One qubit and one mode with rotating-wave coupling

With Pauli matrices X, Y, Z and an untruncated oscillator a, in units of a's quantum,
H = Z + a†a + [(1.5X − 1.5iY)a† + h.c.].
Bound the ground energy E from below, by sums of squares and by constraints on the ground state's moments.

Bounds are rounded outwards (lower ones down, upper ones up). Gaps and percentages come from the printed numbers.

H is real and commutes with Z(−1)^(a†a). A Ritz state with up to 2 quanta gives E ≤ −2.77200, which is S ≈ 1.77 below the uncoupled level at −1.000. Dropping the square A†A with A = 1.5X − 1.5iY + a leaves −4.5 − 3.5Z, so E ≥ −8.0000, a gap of 3.0 S.

Any other squares A†A may be dropped too, if what remains acts on the qubit alone. Letting A combine a, a† and qubit operators of the same symmetry gives −4.8406, closing 60% of that gap. Further terms in A, the best pair first:
Za and Za†: −2.7778, 99.9% closed.

Rounded, such a certificate is H = R + Σ Qᵢⱼvᵢ†vⱼ, with Q positive semidefinite and given by its lower triangle:
v = (X, iY, a, a†, Za, Za†),
Q = [1.2; −0.26, 1.2; 0.42, −0.42, 0.25; 0.33, 0.33, 0, 0.25; −0.42, 0.42, −0.24, 0, 0.25; 0.33, 0.33, 0, 0.24, 0, 0.25].
Expanding reproduces H's terms with oscillators, here up to adjoints:
Xa: 0.42 + 0.33 + 0.42 + 0.33 = 1.5
iYa: 0.42 + 0.33 + 0.42 + 0.33 = 1.5
a†a: 0.25 + 0.25 + 0.25 + 0.25 = 1
Za†a: −2·0.24 + 2·0.24 = 0
What remains is R = −2.9, so E ≥ −2.9. This short version closes 98% of the first gap.

Allowing every A that is linear in the oscillator is the same as minimizing ⟨H⟩ over moments of degree 2 with all ⟨A†A⟩ ≥ 0, and gives −2.7778. An eigenstate also has ⟨[H, O]⟩ = 0.
A ground state has ⟨O†[H, O]⟩ ≥ 0 as well, since O cannot lower its energy. One case limits the fourth moment:
O = a²: ⟨3Xa†²a − 3iYa†²a + 2a†²a²⟩ ≤ 0.

With O running over the products whose commutator fits the degree, and ⟨Oᵢ†[H, Oⱼ]⟩ a positive matrix, these constraints leave the bound at −2.7778, a gap of 0.0033 S, both at degree 2 (7 moments, 10 ms) and at degree 4 (17 moments, 20 ms). The solver's residuals are bounded with the ground state's ‖aᵏψ‖ ≤ 3ᵏ, which follows from taking those powers for O. Maximizing ⟨H⟩ under all the constraints gives E ≤ −2.45 with no trial state.

With ⟨H⟩ held below the Ritz bound, the squares and commutators of degree 4, with the limits on fourth moments, enclose these moments of the equal mixture of ground states:
moment | optimum with squares of degree 2 (uncertified) | proved
⟨Z⟩ | −0.111 | [−0.12, −0.10]
⟨Xa⟩ | −0.741 | [−0.87, −0.61]
⟨iYa⟩ | −0.741 | [−0.87, −0.61]
⟨a²⟩ | within 1e-4 of 0 | [−0.35, 0.35]
⟨a†a⟩ | 1.778 | [1.55, 2.01]